Delsarte–Yudin and Cohn–Woo three-point bounds for 48 particles on the sphere S¹⁵ with the logarithmic repulsion −ln r

N = 48 classical particles lie on the unit sphere in ℝ¹⁶, and r is the chord between two. The energy E sums −ln r over all 1128 pairs, and E₀ is its minimum.

Bounds are rounded outwards (lower ones down, upper ones up). The percentages that pairs and triples leave or close come from the printed bounds.

With t = x·y = 1 − r²/2, a pair has f(t) = −½ ln(2 − 2t). The zonal polynomials of S¹⁵ are P₁ = t, P₂ = (16t² − 1)/15, P₃ = (6t³ − t)/5, P₄ = (120t⁴ − 36t² + 1)/85, … By the addition theorem, each structure factor S_k = 1 + (1/24) Σ_pairs P_k(t) is a sum of squares. For h = Σ c_k P_k,
E = 1152 c₀ − 24 h(1) + Σ_pairs (f − h) + 24 Σ_(k≥1) c_k S_k,
so E₀ ≥ 1152 c₀ − 24 h(1) if h ≤ f and c₁, c₂, … ≥ 0.

Where should h touch f? The uniform moments are ⟨t^j⟩ = 0, 1/16, 0, 1/96, … If S₁ to S_m vanished, a particle's 47 partners would have Σ t^j = 48⟨t^j⟩ − 1 = −1, 2, −1, −1/2, … up to j = m. Rule m, the Gauss or Radau quadrature for these sums, puts w partners at each root t of a polynomial. As f's derivatives are nonnegative, its Hermite interpolant there is an h ≤ f. Each has c_k ≥ 0, and proves E₀ ≥ 24 Σ w f. The last column is the rule's own 1 + Σ w P_(m+1)(t), which no real configuration can make negative. All entries are calculated from the unrounded t and w.
m | polynomial | t (w) | f(t) | lower bound | S_(m+1)
1 | 47t + 1 | −0.021 (47) | −0.3571 | −402.81 | −2.1
2 | (t + 1)(46t − 1) | −1 (1.98), 0.022 (45.02) | −0.6931, −0.3356 | −395.52 | −1.2
3 | 31t² + 15t − 1 | −0.543 (6.29), 0.059 (40.71) | −0.5635, −0.3160 | −393.783 | 1.5
At m = 4, the rule has a root outside (−1, 1). Rule 3 has S₅ = 1.2, S₆ = 0.83, S₇ = 0.98, S₈ = 1.0, S₉ = 1.0, and nothing negative up to k = 16, so by duality those degrees add nothing.

For an explicit h of degree 3, round the nodes to −0.5, −0.5, 0.1, 0.1 (doubled where h is tangent). Calculated unrounded and shown to 6 decimals, f's divided differences are
order 0: −0.549306, −0.549306, −0.293893, −0.293893
order 1: 0.333333, 0.425688, 0.555556
order 2: 0.153924, 0.216446
order 3: 0.104202
h = −0.549306 + 0.333333(t + 0.5) + 0.153924(t + 0.5)² + 0.104202(t + 0.5)²(t − 0.1)
= −0.346763 + 0.502888t + 0.247707t² + 0.104202t³
= −0.331282 + 0.520255 P₁ + 0.232225 P₂ + 0.086835 P₃.
Here f − h = (t + 0.5)²(t − 0.1)² f⁽⁴⁾(ξ)/24 ≥ 0, h(1) = 0.50803 and E₀ ≥ −393.83.

Could real particles follow rule 3? Call its shells A, B. The polynomials ℓ_a = Σ ℓ_ak P_k that are 1 on shell a and 0 on the others are 0.0985 − 1.6594 P₁, 0.9015 + 1.6594 P₁. Sums of their products would be uniform averages, so a pair in shell c, at t, would carry 48 Σ ℓ_ak ℓ_bk P_k(t)/n_k − ℓ_a(1)δ_bc − ℓ_b(1)δ_ac triangles with the other sides a and b, where n_k = 1, 16 counts harmonics. The table uses the unrounded t and ℓ.
ab on c | Gram determinant | count
AA on A | −0.206 | −0.9
AB on A | 0.441 | 6.19
BB on A | 0.694 | 34.519
AA on B | 0.441 | 0.957
AB on B | 0.694 | 5.334
BB on B | 0.99 | 34.376
The count is negative for AA on A. About one particle, each of its B partners would see others at azimuthal cosines −0.549 (×5.334), 0.056 (×34.376), so (from the unrounded values) their structure factors on S¹⁴ would start 0, 0, 0.15, 1.45, 1.2, 0.83.

For three distinct particles x, y, z let u = x·y, v = x·z, p = y·z − uv and q = (1 − u²)(1 − v²). The zonal polynomials of the azimuths about x become Q₀ = 1, Q₁ = p, Q₂ = (15p² − q)/14, Q₃ = (17p³ − 3pq)/14, Q₄ = (323p⁴ − 102p²q + 3q²)/224, Q₅ = (399p⁵ − 190p³q + 15pq²)/224, … Averaged over triples, M_k[i, j] = 46⟨u^i v^j Q_k⟩ + ⟨u^(i+j) (1 − u²)^k⟩ is positive semidefinite, by the same addition theorem, and the Gram determinant requires q ≥ p². A semidefinite program adds this up to total degree D, and interval arithmetic verifies its bound.
D | moments | nearest shells t (w) with w > 0.06, uncertified | lower bound | seconds
6 | 22 | −1 (0.1), −0.54 (6.1), 0.01 (12), 0.08 (28.8) | −393.741 | 0.08
8 | 40 | −0.65 (3.3), −0.26 (5.5), 0.07 (37.8), 0.41 (0.3) | −393.546 | 0.2
10 | 66 | −1 (0.1), −0.65 (3.3), −0.28 (1.9), −0.01 (29.7), 0.17 (12) | −393.496 | 0.5
12 | 101 | −0.64 (3.9), −1×10⁻⁵ (35.9), 0.22 (7.1) | −393.4762 | 2.3
14 | 146 | −0.64 (3.9), 0 (35.9), 0.22 (7.1) | no gain | 4.5
16 | 203 | −0.64 (3.9), 0 (35.9), 0.22 (7.1) | no gain | 7.5

The best of 1000 numerical descents has, numerically, the same distances around every particle. Its pairs lie at t = −0.747 (×48), −0.506 (×48), 0 (×864), 0.013 (×24), 0.240 (×48), 0.253 (×96), where f = −0.6255, −0.5514, −0.3466, −0.3401, −0.2091, −0.2006 (at the unrounded t). Its verified energy gives −393.4762 ≤ E₀ ≤ −393.3875. Random positions average −371.51, so the correlation energy (the amount that the upper bound saves) is 21.88. Pairs alone leave 1.8% of the correlation energy. Triples close 10.6% of that at D = 6, 59.9% at D = 8, 72.6% at D = 10, 77.6% at D = 12, 77.6% at D = 14 and 77.6% at D = 16, leaving 0.41%.

At D = 8 the gain over pairs (uncertified) falls to 51% without M₀, 18% without M₁ and 49% without M₂. It stays above 95% without any one of q ≥ p², M₃ and M₄. At D = 14, S₁ to S₅ are 0, 0.0014, 0, 1.7, 0.93 in the relaxed optimum (where 0 means under 10⁻⁴) and 0, 0.00053, 0, 1.8, 0.82 in the trial. On the trial, the certificate's slack comes from penalized triangles (67%), M₃ (18%), pairs off the contacts (9%) and smaller terms (6%). No pair's slack can exceed the gap, so interval bounds on it show that a ground state has every r ≥ 0.28.